A Delsarte–Yudin test of the axes through a regular simplex with 24 vertices as a ground state of exp(−2r²) on ℝP²²

N = 24 undirected axes in ℝ²³ act as classical particles. Two at an angle θ have the distance r = sin θ. The energy E sums exp(−2r²) over all 276 pairs, and E₀ is its minimum. The candidate is the axes through the vectors in ℝ²⁴ with 1 entry 23 and 23 entries −1, normalized, in the hyperplane of zero sum.

Bounds are rounded outwards (lower ones down, upper ones up).

Each has squared length 552. Moving j of the positive entries, in C(1, j) C(23, j) ways, lowers the dot product by 576j, so the inner product of the unit vectors is 1 − (24/23)j. For axes these inner products are squared.

With t = cos²θ, a pair has f(t) = exp(2t − 2). The zonal polynomials of ℝP²² are P₁ = (23t − 1)/22, P₂ = (225t² − 50t + 1)/176, P₃ = (8091t³ − 3915t² + 405t − 5)/4576, … Decimals are calculated from unrounded values, and then rounded.
t | partners n | f | P₁ | P₂ | P₃
1/529 | 23 | 0.1358479163 | −1/23 | 1441/279841 | −0.00092840
So E/N = ½ Σ n f = 1.562251037. The candidate's structure factors S_k = 1 + Σ n P_k are S₁ = 0, S₂ = 13608/12167, S₃ = 0.97865, so it's a 1-design. Any configuration's S_k are sums of squares, and for h = Σ c_k P_k,
2E/N = 24c₀ − h(1) + Σ n (f − h) + Σ_(k≥1) c_k S_k.
A bound needs h ≤ f and c₁, c₂, … ≥ 0.

Equality needs h to touch f at the candidate's value of t, tangentially. That takes degree 1, which the design's strength covers. At t = 1/529, f = 0.1358479163 and f′ = 0.2716958325, so the tangent is h = 0.1471471759 + 0.2598829703 P₁. The slack f − h = (t − 1/529)² f⁽²⁾(ξ)/2 is nonnegative, like every derivative of f.

Hence E₀/N ≥ (24c₀ − h(1))/2 ≈ (24 × 0.1471471759 − 0.407030146)/2. Both slack sums vanish exactly on the candidate, so it is a ground state, and 1.562251 ≤ E₀/N ≤ 1.562252. Newton's products have no negative coefficient on P₁, P₂, …, so the proof works for every f with nonnegative derivatives: the candidate is universally optimal in Cohn and Kumar's sense.